A two-dimensional electron and a repulsive charge in a magnetic field and a parabolic dot, with a flux line: moment bounds

In effective atomic units H = ½(p + A)² + (9/32)r² + 1/r in the continuum plane, with A_φ = r + 0.5/r and no spin. Enclose E, the lowest level that goes as e^(imφ) with m = −3 and vanishes at the origin.

Bounds are rounded outwards (lower ones down, upper ones up). Gaps and percentages come from the printed numbers.

The radial potential is 3.125/r² + 1/r − 2.5 + 0.78125r². Without the charge, the lowest radial function is g = r^(5/2) exp(−0.625r²), at 1.875. Write E = 1.875 − b. Then b < 0, and g as a trial gives b ≥ −0.673 > −1.25.

The true radial function ψ is positive, so μⱼ = ∫rʲgψ dr are moments of a positive measure. Testing the equation against rʲg gives (b + 1.25j)μⱼ₊₁ = −μⱼ + ½j(j + 5)μⱼ₋₁. From μ₀ = 1,
  μ₁ = −1/b
  μ₂ = (−μ₁ + 3μ₀)/(b + 1.25) = (4 + 12b)/[b(5 + 4b)]
  μ₃ = (−μ₂ + 7μ₁)/(b + 2.5) = (−78 − 80b)/[b(5 + 4b)(5 + 2b)]
  μ₄ = (−μ₃ + 12μ₂)/(b + 3.75) = (1272 + 3584b + 1152b²)/[b(5 + 4b)(5 + 2b)(15 + 4b)]
  μ₅ = (−μ₄ + 18μ₃)/(b + 5) = (−22332 − 30800b − 6912b²)/[b(5 + 4b)(5 + 2b)(15 + 4b)(5 + b)]
  μ₆ = (−μ₅ + 25μ₄)/(b + 6.25) = (725328 + 2042400b + 962048b² + 115200b³)/[b(5 + 4b)(5 + 2b)(15 + 4b)(5 + b)(25 + 4b)]

So every Hankel determinant of the moments is positive. Each is cleared of positive factors here, and solved within the interval left so far.
  μ₀μ₂ − μ₁²: −5 + 12b² > 0, so b ≤ −0.64549.
  μ₁μ₃ − μ₂²: 155 + 100b − 296b² − 144b³ > 0, so b ≥ −0.66484.
  3×3, from μ₀ to μ₄: −12750 + 12875b + 102400b² + 25200b³ − 149760b⁴ − 112064b⁵ − 20736b⁶ > 0, so b ≤ −0.65792.
  3×3, from μ₁ to μ₅: 10093500 + 29377875b + 15046000b² − 40133200b³ − 70571040b⁴ − 43824384b⁵ − 11639296b⁶ − 1105920b⁷ > 0, so b ≥ −0.65836.

To illustrate, take b a little off the final result. At b = −0.67, μ₁ to μ₃ are 1.49254, 2.59907 and 4.28890, and the matrix from μ₁ has pivots 1.49 and −0.24. At b = −0.65, μ₁ to μ₄ are 1.53846, 2.43590, 4.50450 and 7.97621, and the matrix from μ₀ has pivots 1.00, 0.0690 and −6.3. So both are excluded.

Exact root isolation continues this, with abs(b) taken at the last upper bound:
last moment | degree in b | b ≥ | b ≤ | gap/abs(b) | seconds
μ₂ | 2 | −0.673 | −0.645 | 0.043 | <0.001
μ₃ | 3 | −0.665 | −0.645 | 0.030 | 0.001
μ₄ | 6 | −0.6649 | −0.6579 | 0.011 | 0.002
μ₅ | 7 | −0.65836 | −0.65792 | 6.7e-4 | 0.002
μ₆ | 12 | −0.65836 | −0.65818 | 2.7e-4 | 0.006
μ₇ | 14 | −0.658199 | −0.658183 | 2.4e-5 | 0.009
μ₈ | 20 | −0.6581984 | −0.6581923 | 9.3e-6 | 0.01
μ₉ | 22 | −0.65819297 | −0.65819230 | 1.0e-6 | 0.01
μ₁₀ | 30 | −0.65819297 | −0.65819270 | 4.1e-7 | 0.04
So 2.53319270 ≤ E ≤ 2.53319297. First-order theory gives b ≈ −√1.25·Γ(3)/Γ(7/2) ≈ −0.6728, which overstates the repulsion by 2.2%.